Exactly solvable pieces for the spin-2 Heisenberg model on the bond-decorated fluorite net, J = (1, 1/4)

Spins 2 sit on the infinite fluorite net with an extra site on every bond. Its 3D cell has eleven sites (A, B1, B2, C1 to C8), and C7(0,0,−1) is C7 shifted by (0,0,−1) cells. Each cell's 16 bonds form two symmetry classes:
class 1, J₁ = 1: A–C1, A–C2, A–C3, A–C4, A–C5, A–C6, A–C7(0,0,−1), A–C8 (making eight-arm stars)
class 2, J₂ = 1/4: B1–C2, B1–C4(0,−1,0), B1–C7, B1–C8(−1,0,0), B2–C1(0,0,−1), B2–C3, B2–C5(1,0,0), B2–C6(0,1,0) (making four-arm stars)
H = Σ J Sᵢ·Sⱼ counts each bond once, with ħ = 1. Bound the ground-state energy per site, e.

Decimal bounds are rounded outwards (lower ones down, upper ones up). Gaps and percentages come from the printed numbers.

Let cₖ be the mean of ⟨S·S⟩ over class k. The classes have 8/11 and 8/11 bonds per site, so e = (8/11)c₁ + (2/11)c₂. An operator inequality on a small piece, averaged over its symmetry copies, constrains c₁ and c₂ in any state. Minimizing e under such constraints gives a lower bound. A piece's sites are numbered as listed, and a sum of spins shares its letter with its quantum number.

Single bonds allow −6 ≤ c₁, c₂ ≤ 4, so e ≥ −60/11, with the optimum c = (−6, −6).

Stars.
(a) On the four-arm star {B1, C2, C7, C4(0,−1,0), C8(−1,0,0)}, K = S₂+S₃+S₄+S₅ and T = S₁+K give S₁·K = (1/2)T(T+1) − (1/2)K(K+1) − 3, with minimum −18 at (K, T) = (8, 6) (next −16 at (7, 5), then −14 at (6, 4)). Its four bonds of class 2 give 4c₂ ≥ −18, which the last optimum's −24 violates.
(b) On the eight-arm star {A, C1, C2, C3, C4, C5, C6, C8, C7(0,0,−1)}, K = S₂+…+S₉ and T = S₁+K give S₁·K = (1/2)T(T+1) − (1/2)K(K+1) − 3, with minimum −34 at (K, T) = (16, 14) (next −32 at (15, 13), then −30 at (14, 12)). Its eight bonds of class 1 give 8c₁ ≥ −34, which the last optimum's −48 violates.
By (a) and (b), e = (1/22)(4c₂) + (1/11)(8c₁) ≥ −9/11 − 34/11 = −43/11, now at c = (−17/4, −9/2).

Trial states give upper bounds.
Put C1, C2, C3, C4, C5, C6, C7 and C8 down and A, B1 and B2 up in every cell. Then 8 of 8 and 8 of 8 bonds are antiparallel, so c = (−4, −4) and e ≤ −40/11 < −3.6363.
On each antiparallel bond, with i up and j down, now apply exp(−2iθ SˣᵢSʸⱼ), and write s = sin θ, u = cos θ. These gates commute, and a partner of spin S shortens a site's mean spin by u^(2S). Summing 2S over a site's partners gives m = 32 (A), 16 (B1, B2) and 8 (C1, C2, C3, C4, C5, C6, C7, C8). With g = uᵐ⁻¹, a gated bond's ⟨S·S⟩ is multiplied by gᵢgⱼ + s(gᵢ + gⱼ):
  c₁ = −4u³⁸ − 4su⁷ − 4su³¹
  c₂ = −4u²² − 4su⁷ − 4su¹⁵
At s = 0.06, c ≈ (−4.1990, −4.3150) and e ≤ −3.8383.

Each row keeps the pieces above it, except in the last column. Gaps run from the exact fractions above to the −3.8383 of the gated state, relative to its magnitude.
pieces added | inequalities kept for these pieces (the strongest for each left side) | e ≥ | gap | e ≥ from these and single bonds
single bonds | 4 | −5.4546 | 42% | −5.4546
stars | 3 | −3.9091 | 1.8% | −3.9091
Of the inequalities kept in all rows together, one isn't printed above, as no bound in the table needs it.

So −3.9091 ≤ e ≤ −3.8383. The gated state leaves slack 0.7400 in (a) and 0.4080 in (b). Multiplied by 1/22 and 1/11, that is 48% and 52% of the gap of 0.0708. With e ≤ −3.8383, the inequalities above force −4.250 ≤ c₁ ≤ −4.152; −4.500 ≤ c₂ ≤ −4.110. Separable pairs have c₁ ≥ −4 and c₂ ≥ −4, so there are entangled bonds in classes 1 and 2.